Squares of differential operators for a position-dependent mass

(a) On the line, with p = −i d/dx, let H = (1/2)px²p + p² + 4x² + 4x. Enclose E₀, the infimum of ⟨H⟩.
(b) As in (a), with H = (1/2)px²p + p² + 6x² + 4x.

Bounds are rounded outwards (lower ones down, upper ones up). Gaps and percentages come from the rounded numbers as printed.

(a) H is real, so take ψ real. Products are reduced by parts: ∫fψψ′ = −½∫f′ψ².

The squares
  (1/2)‖xψ′‖² = ⟨(1/2)px²p⟩
  ‖ψ′ + 2xψ + ψ‖² = ⟨p² + 4x² + 4x − 1⟩
add up to ⟨H − 1⟩, so E₀ ≥ 1.

Mixing xψ′ into the squares does better:
  (1/2)‖xψ′ − (6/5)xψ + (2/25)ψ‖² = ⟨(1/2)px²p + (18/25)x² + (138/125)x − 23/625⟩
  ‖ψ′ + (9/5)xψ + (4/5)ψ‖² = ⟨p² + (81/25)x² + (72/25)x − 29/25⟩
  (1/25)‖xψ + (1/5)ψ‖² = ⟨(1/25)x² + (2/125)x + 1/625⟩
These add up to ⟨H − 747/625⟩, so E₀ ≥ 747/625 > 1.19.

The state e^(−(x + 1/2)²) has ⟨px²p⟩ = 1, ⟨p²⟩ = 1, ⟨x²⟩ = 1/2 and ⟨x⟩ = −1/2, so E₀ ≤ 1/2 + 1 + 2 − 2 = 3/2 = 1.5.

So 1.19 ≤ E₀ ≤ 1.50, a gap of 14% of the height above the least value of H's Weyl symbol (2.20). Numerically (uncertified) E₀ ≈ 1.449. On the same scale the lower bounds 1.00 and 1.19 miss it by 20% and 12%, and the upper by 2.3%.

(b) The squares
  (1/2)‖xψ′‖² = ⟨(1/2)px²p⟩
  ‖ψ′ + (12/5)xψ + (4/5)ψ‖² = ⟨p² + (144/25)x² + (96/25)x − 44/25⟩
  (6/25)‖xψ + (1/3)ψ‖² = ⟨(6/25)x² + (4/25)x + 2/75⟩
add up to ⟨H − 26/15⟩, so E₀ ≥ 26/15 > 1.733.

Mixing xψ′ into the squares does better:
  (1/2)‖xψ′ − xψ + (1/4)ψ‖² = ⟨(1/2)px²p + (1/2)x² + (3/4)x − 3/32⟩
  ‖ψ′ + (7/3)xψ + (2/3)ψ‖² = ⟨p² + (49/9)x² + (28/9)x − 17/9⟩
  (1/18)‖xψ + (5/4)ψ‖² = ⟨(1/18)x² + (5/36)x + 25/288⟩
These add up to ⟨H − 91/48⟩, so E₀ ≥ 91/48 > 1.895.

The state e^(−7(x + 1/3)²/6) has ⟨px²p⟩ = 95/108, ⟨p²⟩ = 7/6, ⟨x²⟩ = 41/126 and ⟨x⟩ = −1/3, so E₀ ≤ 95/216 + 7/6 + 41/21 − 4/3 = 3365/1512 < 2.226.

So 1.895 ≤ E₀ ≤ 2.226, a gap of 13% of the height above the least value of H's Weyl symbol (2.61). Numerically (uncertified) E₀ ≈ 2.1951. On the same scale the lower bounds 1.733 and 1.895 miss it by 18% and 11%, and the upper by 1.2%.